The spin of six strongly repelling electrons on a seven-site cluster with 14 bonds

The seven sites have one orbital each, and the 14 bonds are 1–2–3–4–5–6, 1–3, 1–4, 1–5, 1–6, 2–4, 2–5, 3–5, 3–7 and 4–7. The Hamiltonian is H = −t Σ hᵢⱼ + U Σ nᵢ↑nᵢ↓, where hᵢⱼ = Σσ (c†ᵢσ cⱼσ + h.c.) hops along a bond. Here t = −1, so energies are in units of |t|.

This finite Hubbard model holds six electrons, and E(S) is its lowest energy with total spin S. Which spin does the ground state have at large U, and from which U on can that be proved?

Each U that suffices for the proof is rounded up (after a tiny safety margin that can shift even round values), as are bounds marked ≤, and any U up to which a trial state wins is rounded down. Ratios and percentages come from the printed numbers.

The one-electron levels are −2, −1.3723, −1 (twice), 0, 1 and 4.3723. The fully polarized state fills the lowest six, for an energy of −4.3723 at any U. There is one hole, and the product of the matrix elements −t is positive around every loop, so Nagaoka's theorem puts that state among the lowest at U = ∞. Let T be the hopping, P project on states with no doubly occupied site, and Q = 1 − P. At U = ∞ only PTP is left.

S | multiplets in P | in Q | lowest of T | lowest of PTP
0 | 35 | 455 | −8.7446 | −3.3833
1 | 63 | 525 | −8.7446 | −4.1711
2 | 35 | 105 | −7.3723 | −4.2965
3 | 7 | 0 | −4.3723 | −4.3723

The septet wins at U = ∞, and since that state feels no repulsion, its energy E* ≈ −4.3723 is an upper bound at every U. For another spin, let γ be the height of PTP above E*, and κ the depth of T below E*, so that Q(H − E*)Q ≥ U − κ. With B = QTP, the Schur complement shows that this spin lies above E* once U > κ + ‖B(PTP − E*)⁻¹B†‖, and more crudely once U > κ + ‖B‖²/γ. For S = 2 the crude value is about 3.0000 + 17.42/0.0758. Keeping all of QHQ gives the exact U at which the spin passes E*. Each value is rounded up and verified (0.2 s in all), and covers every larger U.

S | κ | γ | ‖B‖² | U that suffices: crude | with the resolvent | with all of QHQ
0 | 4.3723 | 0.9890 | 26.52 | 31.2 | 19.2 | 13
1 | 4.3723 | 0.2012 | 23.81 | 123 | 46.3 | 40.6
2 | 3.0000 | 0.0758 | 17.42 | 233 | 47.3 | 43.1

So the ground state is a septet for every U ≥ 43.1. The crude test asks for 5.4 times that, and the resolvent for 1.10 times. Trial states show where full polarization fails. Moving the top electron to the lowest orbital with its spin reversed gains 3.0000, and costs U times the double occupancy Σ⟨nᵢ↑⟩⟨nᵢ↓⟩ = 4×0.7264×0.1667 + 2×0.6269×0.1667 ≈ 0.693. A Gutzwiller factor g on the doubly occupied amplitudes trades one for the other.

g | ⟨T⟩ − E* ≤ | double occupancy ≤ | beats E* for U <
1 | −2.9999 | 0.69321 | 4.32
0.7 | −2.8248 | 0.52544 | 5.37
0.5 | −2.3449 | 0.36098 | 6.49
0.3 | −1.3302 | 0.16900 | 7.87
0.2 | −0.5931 | 0.08290 | 7.15
0.1 | 0.2482 | 0.02210 | never

The best state with one reversed spin beats E* up to U = 43. The threshold for full polarization therefore lies between 43 and 43.1. The table's best Gutzwiller state gets to 18% of the latter. Uncertified values of E(S) − E*, for the spins that depend on U, are:

U | S = 0 | S = 1 | S = 2
1 | −3.394 | −3.393 | −2.357
2 | −2.624 | −2.626 | −1.829
5 | −1.227 | −1.323 | −0.905
10 | −0.271 | −0.604 | −0.405
20 | 0.342 | −0.206 | −0.141
50 | 0.732 | 0.038 | 0.011
100 | 0.861 | 0.120 | 0.043

Other electron numbers N < 7 go the same way.

N | E* | other S | κ | γ | ‖B‖² | U with the resolvent | with all of QHQ
2 | −3.5171 (S = 0) | 1 | −0.1448 | 0.1448 | 0.00 | 0 | 0
3 | −4.6596 (S = 1/2) | 3/2 | −0.2873 | 0.2873 | 0.00 | 0 | 0
4 | −5.3723 (S = 2) | 0 | 1.3723 | 0.4982 | 24.52 | 9.69 | 5.93
4 | the same | 1 | 1.0000 | 0.3095 | 20.41 | 11.5 | 7.36
5 | −5.3723 (S = 5/2) | 1/2 | 2.3723 | 0.5562 | 25.35 | 13.5 | 8.11
5 | the same | 3/2 | 2.0000 | 0.2371 | 19.66 | 16.1 | 12.5